Pairing of 31 active electrons in shells on a sphere's surface: quasi-spin bounds

The model keeps five levels (l=0, l=1, l=2, l=3, l=4) at ε = 0, 1, 3, 6, 10 (in model units), with room for 1, 3, 5, 7, 9 time-reversed pairs. Of the 31 electrons, one in l=3 stays unpaired (seniority 1), and its fixed energy 6 is left out. With p_j pairs in level j, and S₊ = Σ S_j₊ creating a pair in any state,
H = 2 p₂ + 6 p₃ + 12 p₄ + 20 p₅ − G S₊S₋, G = 2.
Bound the lowest energy E in this sector.

Bounds are rounded outwards (lower ones down, upper ones up), and the terms that go into them to the safe side. Gaps come from the printed numbers, unless stated otherwise.

Blocking leaves Ω = 1, 3, 5, 6, 9 places for 15 pairs. The levels are quasi-spins 1/2, 3/2, 5/2, 3, 9/2, with S_j₊S_j₋ = p_j(Ω_j − p_j + 1). The Fermi sea p = (1, 3, 5, 6, 0) gives E ≤ 108 − 2·(1·1 + 3·1 + 5·1 + 6·1) = 78. The total quasi-spin is ≤ 12, so its Casimir gives S₊S₋ ≤ 15·10 = 150 and E ≥ 108 − 2·150 = −192. The state φ that attains 150 fills each level to 5/8, and has energy (5/8)·288 − 300 ≤ −120.0.

Cauchy–Schwarz. Here the hole ordering S₊S₋ = S₋S₊ + 6 does better. With weights w = 0.06, 0.13, 0.2, 0.24, 0.37 of sum 1, S₋S₊ ≤ Σ S_j₋S_j₊/w_j, so H ≥ Σ f_j(p_j) − 12 with convex f_j:
f₁ = −(2/0.06)(p + 1)(1 − p), increments 33.3
f₂ = 2 p − (2/0.13)(p + 1)(3 − p), increments −13.4, 17.4, 48.2
f₃ = 6 p − (2/0.2)(p + 1)(5 − p), increments −24.0, −4.0, 16.0, 36.0, 56.0
f₄ = 12 p − (2/0.24)(p + 1)(6 − p), increments −21.3, −4.7, 12.0, 28.7, 45.3, 62.0
f₅ = 20 p − (2/0.37)(p + 1)(9 − p), increments −17.8, −7.0, 3.8, 14.6, …, 68.6
The 15 smallest increments end at 33.3 (next: 36.0) and give p = (1, 2, 3, 4, 5), so E ≥ 0 − 42.16 − 62 − 35.34 − 29.73 − 12 ≥ −181.3.

Schur complement. The state φ draws 15 of 24 places without replacement, so its energy variance is (15·9/23)·[4656/24 − (288/24)²] ≤ 293.48. Orthogonal to φ the quasi-spin is ≤ 11, so S₊S₋ ≤ 14·9 and H ≥ 108 − 2·126 = −144. The lower root of (−120 − E)(−144 − E) = 293.48 gives E ≥ −153.0.

Barta. No off-diagonal element of H is positive, so E is at least the least local energy Hψ/ψ of any ψ > 0. With the amplitude Π x_j^p_j on each placement of the 15 pairs, Hψ/ψ = Σ 2ε_j p_j − G[15 + (Σ p_j/x_j)(Σ (Ω_j − p_j) x_j)]. For x = 1, 0.964, 0.895, 0.801, 0.668, the five lowest of the 250 fillings p and the highest are
(1, 3, 2, 0, 9): 198 − 2·(15 + 19.81973·7.491) ≥ −128.94
(0, 3, 3, 0, 9): 204 − 2·(15 + 19.9371·7.596) ≥ −128.89
(1, 2, 3, 0, 9): 202 − 2·(15 + 19.8997·7.56) ≥ −128.89
(0, 2, 4, 0, 9): 208 − 2·(15 + 20.0171·7.665) ≥ −128.87
(0, 1, 5, 0, 9): 212 − 2·(15 + 20.097·7.734) ≥ −128.87
(0, 0, 5, 6, 4): 182 − 2·(15 + 19.06526·7.232) ≥ −123.76
So E ≥ −128.94.

Two-level pieces. Write H as a sum of four pieces, each with one step of the spectrum and a share of G, so that E is at least the sum of their minima. With q pairs above level k, a piece is tridiagonal in q, for two quasi-spins that Perron–Frobenius makes maximal.
k | piece | quasi-spins | q | lowest ≥
1 | 2 q − 0.04 S₊S₋ | 1/2, 23/2 | 14 to 15 | 22.26
2 | 4 q − 0.32 S₊S₋ | 2, 10 | 11 to 15 | 0.49
3 | 6 q − 0.68 S₊S₋ | 9/2, 15/2 | 6 to 15 | −48.70
4 | 8 q − 0.96 S₊S₋ | 15/2, 9/2 | 0 to 9 | −102.91
Piece 1 has diagonal (22.36, 24.6) and off-diagonal −0.04·(√135). Shifted by −22.26, its pivots are 0.100, 0.18 > 0.
Piece 2 has diagonal (7.52, 11.52, 16.8, 23.36, 31.2) and off-diagonal −0.32·(√432, √624, √588, √360). Shifted by −0.49, its pivots are 7.03, 4.74, 2.82, 1.53, 6.7 > 0.
Summing all four, E ≥ −128.86.

The projected BCS state (S₁₊ + 0.96 S₂₊ + 0.89 S₃₊ + 0.79 S₄₊ + 0.66 S₅₊)¹⁵|blocked⟩/15! has a squared norm of about 1115, the t¹⁵ coefficient of (1 + t) (1 + 0.9216 t)³ (1 + 0.7921 t)⁵ (1 + 0.6241 t)⁶ (1 + 0.4356 t)⁹. It has ⟨p⟩ ≈ 0.737, 2.16, 3.44, 3.79, 4.87 and, from unrounded values, Σ 2ε_j⟨p_j⟩ ≤ 167.869 and ⟨S₊S₋⟩ ≥ 146.96071, so E ≤ 167.869 − 2·146.96071 ≤ −126.052. Barta's least and greatest local energies Hψ/ψ for a converged ψ > 0 (250 components, 20 ms) give −126.058 ≤ E ≤ −126.057, with ⟨p⟩ ≈ 0.737, 2.16, 3.44, 3.78, 4.88. That upper bound is a gain of 204.057 on the sea, of which this projected state misses 0.0025%.

The column G = 2 gives the gap from each lower bound above to −126.057, as a share of that gain. The other two use their own gains, and retuned, unrounded bounds.
method | G = 0.5 | G = 2 | G = 8 | time
Casimir | 271% | 32% | 7.0% | <1 ms
Cauchy–Schwarz | 40% | 27% | 25% | 60 ms
Schur | 230% | 13% | 0.086% | <1 ms
Barta | 41% | 1.4% | 0.069% | 50 ms
two-level pieces | 31% | 1.4% | 0.075% | 80 ms